# A lower bound on the energy of every unrestricted Hartree–Fock determinant with a given spin projection: 4 electrons in 3 orbitals of [H···CH₃···H]⁻ with C 1.17 Å from H5 and 2.27 Å from H6

The reacting complex [H···CH₃···H]⁻, with C 1.17 Å from H5 and 2.27 Å from H6, in a straight line. We keep 4 electrons in 3 localized RHF/cc-pVDZ orbitals, and freeze the other 8. Filled in the mean field: 1 = σ(C–H5), 2 = s(H6). Empty: 3 = σ*(C–H5).

H = Σ h_pq E_pq + ½ Σ (pq|rs) (E_pq E_rs − δ_qr E_ps), where E_pq = a†_p↑ a_q↑ + a†_p↓ a_q↓. It is defined by these rounded integrals, in units of 10 millihartree, with h_pq = h_qp and (pq|rs) = (qp|rs) = (rs|pq). Any others are zero.
h11 = −139, h22 = −83, h33 = −67, h12 = 2, h13 = −5, h23 = 2
(11|11) = 64, (11|22) = 18, (11|33) = 59, (22|22) = 49, (22|33) = 21, (33|33) = 59
(13|13) = 15, (23|23) = 1
(11|12) = 1, (11|13) = −2, (11|23) = −4, (22|12) = −1, (22|13) = 3, (22|23) = 5, (33|12) = 1, (33|13) = 2, (33|23) = −4
(12|13) = −2, (13|23) = 1

Proved bounds are rounded outwards, and the gaps between them come from the printed numbers. Means, estimates and other approximate numbers below are rounded one at a time, so a list of them can miss its exact total in the last digit, and one that shows as zero may just be small.

Let E be the lowest energy of any single determinant with two up and two down electrons, whose orbitals are real combinations of these and may differ between the spins. A self-consistent field calculation finds only a stationary point. The aim is to prove how far below it the global minimum can be.

## The energy as a quadratic polynomial

A determinant is described by a density matrix γ for each spin, which is symmetric, has γ² = γ, and has the number of electrons as its trace. The mean-field determinant |220⟩ has the energy −259. If δ↑ and δ↓ are the changes in γ from it, and δ is their sum, the energy changes by exactly
Σ_σ tr F_σ δ_σ + ½ Σ (pq|rs) δ_pq δ_rs − ½ Σ_σ Σ (pr|qs) δ_σpq δ_σrs.
Its Fock matrix F_σpq = h_pq + Σ (pq|rs)(γ↑ + γ↓)_rs − Σ (pr|qs) γ_σrs is
for both spins: F11 = −39, F22 = 2, F33 = 77, F12 = 2, F13 = −1, F23 = 1
The exchange term makes this polynomial non-convex. But we may add Σ_σ tr Λ_σ (γ_σ² − γ_σ) for any symmetric matrices Λ, as that is zero for every determinant. It adds tr Λ δ² to the quadratic part. If that makes it positive definite, completing the square gives a lower bound. We settle for the first such bound that comes within 2 millihartree of our upper bound, if one does.

## The natural multipliers

To cancel the linear terms among the filled orbitals and among the empty ones, take Λ = γ (μ − F) γ + (1 − γ)(F − μ)(1 − γ), where μ is free because the trace of δ_σ is zero. That leaves only the elements of F between filled and empty orbitals, which vanish at a stationary point. Choose μ to make the quadratic part as positive as possible:
for both spins, μ = 45: Λ11 = 84, Λ22 = 43, Λ33 = 32, Λ12 = −2

Two kinds of change are most likely to make the quadratic part negative, because they move the two spins oppositely and so cost no Coulomb energy. Let Δ = F_aa − F_ii, averaged over the spins that move. Rotating a filled orbital i towards an empty one a, with δ↑_ia = −δ↓_ia = x, gives 2x² (Δ − (ii|aa) − (ia|ia)). Moving occupation, with δ↑_aa = −δ↑_ii = −δ↓_aa = δ↓_ii = x, gives 2x² (Δ − ½ (ii|ii) − ½ (aa|aa) + (ia|ia)).

| i → a | Δ | bracket for rotating | bracket for moving occupation |
| --- | --- | --- | --- |
| 1 → 3 | 116 | 42 | 69.5 |
| 2 → 3 | 75 | 53 | 22 |

An exact Cholesky factorization shows that the quadratic part is positive definite on traceless δ↑ and δ↓. Its lowest eigenvalue, for tr δ↑² + tr δ↓² = 1, is about 9.8. Completing the square on the linear terms that remain puts the polynomial's minimum at most 0.06 below −259, so E ≥ −259.06.

Going downhill numerically from 40 random starts gets only about 0.055 below the mean field, so we keep the mean-field determinant.

## What correlation adds

Let E′ be the lowest energy of any state of 4 electrons.

H is small enough to diagonalize numerically, so we use the ground state and its energy to choose a short trial state, allowing up to six configurations and 20 determinants in all. For an upper bound, mix these configurations, where |220⟩ means a†_1↑ a†_1↓ a†_2↑ a†_2↓ acting on the vacuum, and so on:
φ1 = |220⟩
φ2 = |022⟩
The determinant |220⟩ has the energy −2·139 − 2·83 + 64 + 49 + 4·18 = −259. By the Slater–Condon rules, the lower triangle of ⟨φi|H + 259|φj⟩ is
φ1: 0
φ2: 15, 149
Take ψ′ = 10 φ1 − φ2. Then ⟨ψ′|H + 259|ψ′⟩ = −151 and ⟨ψ′|ψ′⟩ = 101, so E′ ≤ −259 − 151/101 ≤ −260.49.

So no such determinant comes within 1.43 of the true energy.

## Result

So −259.06 ≤ E ≤ −259.00 is proved for this Hamiltonian. No such determinant is more than 0.06 below the mean-field one.

# The same method for 4 electrons in 3 orbitals of [H···CH₃···H]⁻ with C 1.30 Å from H5 and 1.76 Å from H6

The reacting complex [H···CH₃···H]⁻, with C 1.30 Å from H5 and 1.76 Å from H6, in a straight line. We keep 4 electrons in 3 localized RHF/cc-pVDZ orbitals, and freeze the other 8. Filled in the mean field: 1 = σ(C–H5), 2 = s(H6). Empty: 3 = σ*(C–H5).

H = Σ h_pq E_pq + ½ Σ (pq|rs) (E_pq E_rs − δ_qr E_ps), where E_pq = a†_p↑ a_q↑ + a†_p↓ a_q↓. It is defined by these rounded integrals, in units of 10 millihartree, with h_pq = h_qp and (pq|rs) = (qp|rs) = (rs|pq). Any others are zero.
h11 = −126, h22 = −92, h33 = −71, h12 = 8, h13 = −6, h23 = 3
(11|11) = 58, (11|22) = 21, (11|33) = 52, (22|22) = 49, (22|33) = 28, (33|33) = 55
(12|12) = 1, (13|13) = 13, (23|23) = 4
(11|12) = 1, (11|13) = −3, (11|23) = −7, (22|12) = −2, (22|13) = 4, (22|23) = 8, (33|12) = −1, (33|13) = 4, (33|23) = −6
(12|13) = −3

Let E be the lowest energy of any single determinant with two up and two down electrons, whose orbitals are real combinations of these and may differ between the spins.

## The energy as a quadratic polynomial

The mean-field determinant |220⟩ has the energy −247.
Its Fock matrix F_σpq = h_pq + Σ (pq|rs)(γ↑ + γ↓)_rs − Σ (pr|qs) γ_σrs is
for both spins: F11 = −27, F22 = −2, F33 = 72, F12 = 7, F13 = −1

## The natural multipliers

Choose μ to make the quadratic part as positive as possible:
for both spins, μ = 41: Λ11 = 68, Λ22 = 43, Λ33 = 31, Λ12 = −7

| i → a | Δ | bracket for rotating | bracket for moving occupation |
| --- | --- | --- | --- |
| 1 → 3 | 99 | 34 | 55.5 |
| 2 → 3 | 74 | 42 | 26 |

An exact Cholesky factorization shows that the quadratic part is positive definite on traceless δ↑ and δ↓. Its lowest eigenvalue, for tr δ↑² + tr δ↓² = 1, is about 8.6. Completing the square on the linear terms that remain puts the polynomial's minimum at most 0.03 below −247, so E ≥ −247.03.

Going downhill numerically from 40 random starts gets only about 0.023 below the mean field, so we keep the mean-field determinant.

## What correlation adds

Let E′ be the lowest energy of any state of 4 electrons.

H is small enough to diagonalize numerically, so we use the ground state and its energy to choose a short trial state, allowing up to six configurations and 20 determinants in all. For an upper bound, mix these configurations, where |220⟩ means a†_1↑ a†_1↓ a†_2↑ a†_2↓ acting on the vacuum, and so on:
φ1 = |220⟩
φ2 = |022⟩
φ3 = |202⟩
The determinant |220⟩ has the energy −2·126 − 2·92 + 58 + 49 + 4·21 − 2·1 = −247. By the Slater–Condon rules, the lower triangle of ⟨φi|H + 247|φj⟩ is
φ1: 0
φ2: 13, 129
φ3: 4, 1, 148
Take ψ′ = 50 φ1 − 5 φ2 − φ3. Then ⟨ψ′|H + 247|ψ′⟩ = −3517 and ⟨ψ′|ψ′⟩ = 2526, so E′ ≤ −247 − 3517/2526 ≤ −248.39.

So no such determinant comes within 1.36 of the true energy.

## Result

So −247.03 ≤ E ≤ −247.00 is proved for this Hamiltonian. No such determinant is more than 0.03 below the mean-field one.

# The same method for 4 electrons in 3 orbitals of [H···CH₃···H]⁻ with C 1.48 Å from H5 and 1.48 Å from H6

The reacting complex [H···CH₃···H]⁻, with C 1.48 Å from H5 and 1.48 Å from H6, in a straight line. We keep 4 electrons in 3 localized RHF/cc-pVDZ orbitals, and freeze the other 8. Filled in the mean field: 1 = σ(C–H5), 2 = σ(C–H6). Empty: 3 = σ*(H5–C–H6).

H = Σ h_pq E_pq + ½ Σ (pq|rs) (E_pq E_rs − δ_qr E_ps), where E_pq = a†_p↑ a_q↑ + a†_p↓ a_q↓. It is defined by these rounded integrals, in units of 10 millihartree, with h_pq = h_qp and (pq|rs) = (qp|rs) = (rs|pq). Any others are zero.
h11 = −108, h22 = −108, h33 = −72, h12 = 13, h13 = 5, h23 = −5
(11|11) = 52, (11|22) = 22, (11|33) = 40, (22|22) = 52, (22|33) = 40, (33|33) = 52
(12|12) = 1, (13|13) = 9, (23|23) = 9
(11|12) = −1, (11|13) = 7, (11|23) = 7, (22|12) = −1, (22|13) = −7, (22|23) = −7, (33|12) = −4, (33|13) = −6, (33|23) = 6
(12|13) = 2, (12|23) = −2, (13|23) = −1

Let E be the lowest energy of any single determinant with two up and two down electrons, whose orbitals are real combinations of these and may differ between the spins.

## The energy as a quadratic polynomial

The mean-field determinant |220⟩ has the energy −242.
Its Fock matrix F_σpq = h_pq + Σ (pq|rs)(γ↑ + γ↓)_rs − Σ (pr|qs) γ_σrs is
for both spins: F11 = −13, F22 = −13, F33 = 70, F12 = 11

## The natural multipliers

Choose μ to make the quadratic part as positive as possible:
for both spins, μ = 32: Λ11 = 45, Λ22 = 45, Λ33 = 38, Λ12 = −11

| i → a | Δ | bracket for rotating | bracket for moving occupation |
| --- | --- | --- | --- |
| 1 → 3 | 83 | 34 | 40 |
| 2 → 3 | 83 | 34 | 40 |

An exact Cholesky factorization shows that the quadratic part is positive definite on traceless δ↑ and δ↓. Its lowest eigenvalue, for tr δ↑² + tr δ↓² = 1, is about 9.7. There is no linear term, so E ≥ −242.00.

## What correlation adds

Let E′ be the lowest energy of any state of 4 electrons.

H is small enough to diagonalize numerically, so we use the ground state and its energy to choose a short trial state, allowing up to six configurations and 20 determinants in all. For an upper bound, mix these configurations, where |220⟩ means a†_1↑ a†_1↓ a†_2↑ a†_2↓ acting on the vacuum, and so on:
φ1 = |220⟩
φ2 = |202⟩ + |022⟩
The determinant |220⟩ has the energy −2·108 − 2·108 + 52 + 52 + 4·22 − 2·1 = −242. By the Slater–Condon rules, the lower triangle of ⟨φi|H + 242|φj⟩ is
φ1: 0
φ2: 18, 258
Take ψ′ = 50 φ1 − 3 φ2. Then ⟨ψ′|H + 242|ψ′⟩ = −3078 and ⟨ψ′|ψ′⟩ = 2518, so E′ ≤ −242 − 3078/2518 ≤ −243.22.

So no such determinant comes within 1.22 of the true energy.

## Result

So it is proved that E = −242 exactly: the mean-field determinant is the global minimum.